Eight impenetrable particles of unequal masses

Point particles of masses 3, 2, 4, 4, 2, 4, 3 and 4 keep that order in a hard box of length 1. H = −Σ(1/mᵢ)∂ᵢ², and ψ vanishes at every contact, so this is a billiard in an 8-simplex. Bound its ground energy E, in units of π².

Bounds are rounded outwards (lower ones down, upper ones up). Percentages come from the printed bounds.

Equal masses m are free fermions with E = 204/m, and adding mass lowers E, so 51 ≤ E ≤ 102.

Let s₀, …, s₈ be the gaps. Their product φ is positive, and its local energy Hφ/φ, whose minimum is a lower bound (Barta), is 2/(3s₀s₁) + 1/(s₁s₂) + 1/(2s₂s₃) + 1/(2s₃s₄) + 1/(s₄s₅) + 1/(2s₅s₆) + 2/(3s₆s₇) + 1/(2s₇s₈). Apply AM–GM with the weights (8, 7, 5, 5, 8, 5, 6, 7)/51. The resulting monomial is least at s = (8, 15, 12, 10, 13, 13, 11, 13, 7)/102, so π²E ≥ 8×51³/(7⁷·8⁸·10¹⁰·11¹¹·12¹²·13³⁹·14⁷·15¹⁵·16⁸·18⁶·20¹⁵·24⁸·28⁷)^(1/51), or E ≥ 40.72.

Dropping the kinetic energy of every (k + 1)-th particle turns it into a wall that may stand anywhere. A block between walls costs e/length², and by Hölder the blocks together cost at least (Σ∛e)³. Unequal blocks are triangles and tetrahedra, certified by finite elements. Their e and all cube roots are rounded down.

k | frozen particles | blocks' masses and e | cost
1 | 1, 3, 5, 7 | (2) 1/2; (4) 1/4; (4) 1/4; (4) 1/4 | (0.793 + 0.629 + 0.629 + 0.629)³ ≥ 19.24
1 | 2, 4, 6, 8 | (3) 1/3; (4) 1/4; (2) 1/2; (3) 1/3 | (0.693 + 0.629 + 0.793 + 0.693)³ ≥ 22.14
2 | 1, 4, 7 | (2, 4) 1.821; (2, 4) 1.821; (4) 1/4 | (1.221 + 1.221 + 0.629)³ ≥ 28.96
2 | 2, 5, 8 | (3) 1/3; (4, 4) 5/4; (4, 3) 1.450 | (0.693 + 1.077 + 1.131)³ ≥ 24.41
2 | 3, 6 | (3, 2) 2.062; (4, 2) 1.821; (3, 4) 1.450 | (1.272 + 1.221 + 1.131)³ ≥ 47.59
3 | 1, 5 | (2, 4, 4) 4.581; (4, 3, 4) 3.835 | (1.660 + 1.565)³ ≥ 33.54
3 | 2, 6 | (3) 1/3; (4, 4, 2) 4.581; (3, 4) 1.450 | (0.693 + 1.660 + 1.131)³ ≥ 42.28
3 | 3, 7 | (3, 2) 2.062; (4, 2, 4) 4.446; (4) 1/4 | (1.272 + 1.644 + 0.629)³ ≥ 44.55
3 | 4, 8 | (3, 2, 4) 4.873; (2, 4, 3) 5.043 | (1.695 + 1.714)³ ≥ 39.61

Each particle moves in k of its k + 1 rows, so E ≥ 19.24 + 22.14 ≥ 41.38, E ≥ (28.96 + 24.41 + 47.59)/2 ≥ 50.48 and E ≥ (33.54 + 42.28 + 44.55 + 39.61)/3 ≥ 53.32. From above, try Πsᵃ, with a power a for each gap.

gap | adjacent Σ1/m | a | Σ(1/m)/(2a − 1) | mean s
s₀ | 1/3 | 5/4 | 2/9 | 3.5/37 = 0.095
s₁ | 1/3 + 1/2 = 5/6 | 7/4 | 1/3 | 4.5/37 = 0.122
s₂ | 1/2 + 1/4 = 3/4 | 7/4 | 3/10 | 4.5/37 = 0.122
s₃ | 1/4 + 1/4 = 1/2 | 3/2 | 1/4 | 4/37 = 0.108
s₄ | 1/4 + 1/2 = 3/4 | 7/4 | 3/10 | 4.5/37 = 0.122
s₅ | 1/2 + 1/4 = 3/4 | 7/4 | 3/10 | 4.5/37 = 0.122
s₆ | 1/4 + 1/3 = 7/12 | 3/2 | 7/24 | 4/37 = 0.108
s₇ | 1/3 + 1/4 = 7/12 | 3/2 | 7/24 | 4/37 = 0.108
s₈ | 1/4 | 5/4 | 1/6 | 3.5/37 = 0.095

With Σ(2a + 1) = 37 and the fourth column's sum, Dirichlet's integral gives π²E ≤ 36×35×(221/90)/4. A polynomial factor improves on it:

degree | terms | E ≤ | excess over 53.32 | time
0 | 1 | 78.38 | 47% | 4 ms
1 | 9 | 77.95 | 46% | 5 ms
2 | 45 | 72.45 | 36% | 7 ms
3 | 165 | 71.10 | 33% | 40 ms

So 53.32 ≤ E ≤ 71.10, where the lower bound is that of k = 3. The last trial state has the mean gaps (0.092, 0.126, 0.122, 0.107, 0.123, 0.123, 0.112, 0.111, 0.084).